Is there a gap in a four-state chain with the moves 00 ↔ 12 and 03 ↔ 30?

Each site of an infinite chain has the states |0⟩, |1⟩, |2⟩, |3⟩, and H = Σhᵢ, where hᵢ acts on 2 consecutive sites as P₁ + P₂ + 2P₃, with orthogonal projectors on
P₁: |00⟩ − |12⟩
P₂: 2|03⟩ − 3|30⟩
P₃: |31⟩
Bound Δ, the infimum of the positive spectrum over all finite defects and domain walls between zero-energy states.

All bounds are rounded outwards (lower ones down, upper ones up). The percentage width comes from the printed bounds.

The moves conserve the counts N(1) − N(2) and N(3). Up to period 3, the repeating patterns on which no term acts are 1, 2, 3, 01, 02, 23, 011, 021, 022, 132, 223 and 233.

Upper bounds. H maps a finite defect in such patterns only to other shapes and positions of it, and any positive level among these is at least Δ (z is the Bloch phase per step, tried at ±1). A search of thousands of defects for low levels gave these examples:
- …333 0 333… only hops, in steps of 1. On it 13H = 13 − 6z − 6z⁻¹. At z = 1 this is 1/13.
- …111 23 222…, …111 003 222…, …111 030 222…, …111 300 222… and …111 31 222… form a closed class, which stays in place. On it 26H = [[13,−13,0,0,0], [−13,21,−12,0,0], [0,−12,26,−12,0], [0,0,−12,31,−13], [0,0,0,−13,65]]. Here the lowest level is at most 0.01767.
- …111 031 222… belongs to a closed class of 10 shapes, which stays in place. Here the lowest level is at most 0.0135640.

On 3 sites, h₁+h₂ splits the strings on which it acts into connected classes:
000 012 120: [[2,−1,−1], [−1,1,0], [−1,0,1]]/2, eigenvalues 0, 1/2, 3/2
001 121 (and 6 more with this spectrum): [[1,−1], [−1,1]]/2, eigenvalues 0, 1
003 030 123 300 312: [[21,−12,−13,0,0], [−12,26,0,−12,0], [−13,0,13,0,0], [0,−12,0,31,−13], [0,0,0,−13,65]]/26, characteristic polynomial 338x⁵ − 2028x⁴ + 4153x³ − 3430x² + 965x − 16, eigenvalues 0.0177, 0.548, 1.11, 1.64, …
031 301: [[30,−6], [−6,9]]/13, characteristic polynomial 13x² − 39x + 18, eigenvalues (39 − 3√65)/26, (39 + 3√65)/26
033 303 330: [[4,−6,0], [−6,13,−6], [0,−6,9]]/13, eigenvalues 0, 7/13, 19/13
131 (and 5 more with this spectrum): 2

Lower bounds. Let εₘ be the least nonzero level of m consecutive terms with open ends. Terms more than 1 apart commute, so their products are ≥ 0, and ‖h‖ ≤ 2. Squaring the block and adding its translates, as Knabe did, then gives Δ ≥ (mεₘ − 2)/(m − 1), which no length below makes positive. More flexibly, a semidefinite program makes Σᵢⱼhᵢhⱼ/(m − |i − j|) − γΣhᵢ/m + Y⊗1 − 1⊗Y ≥ 0 on the block, where Y acts on the excited states of m − 1 terms, within each class of strings that they connect. Over all translates Y cancels and only distant products are missing, so H² ≥ γH and Δ ≥ γ.
m | largest matrix | εₘ ≥ | in the class of | unknowns in Y | γ | seconds
2 | 5 | 0.0176 | 003 | 3 | fails (≈ −0.71) | 0.02
3 | 10 | 0.0135 | 0003 | 37 | fails (≈ −0.066) | 0.06
4 | 22 | 0.0135 | 00032 | 279 | 0.00397 | 0.8
5 | 51 | 0.0135 | 000320 | 1836 | 0.0135639 | 5

What mattered at m = 5. Each version of that inequality is limited by a worst block state (uncertified), whose products at distance 0, 1, … add up to about the best γ, in units of its energy. With Y = 0 it has 13, 23, 16, 25, 23% of its energy on successive terms (averaged over degenerate states), whereas Y forces equal shares.
version | % of its energy in the leading parts of h | products by distance | γ
Y = 0 | P₁: 49, P₂: 37, P₃: 14 | 1.145, −1.406, ≈0, ≈0, ≈0 | none
no products beyond distance 1 | P₂: 47, P₁: 40, P₃: 13 | 1.126, −1.328 | none
full | P₂: 51, P₁: 38, P₃: 11 | 1.1060, −1.2245, 0.1320, ≈0, ≈0 | 0.0135639

So 0.0135639 ≤ Δ ≤ 0.0135640, a width of under 0.001% of the upper bound.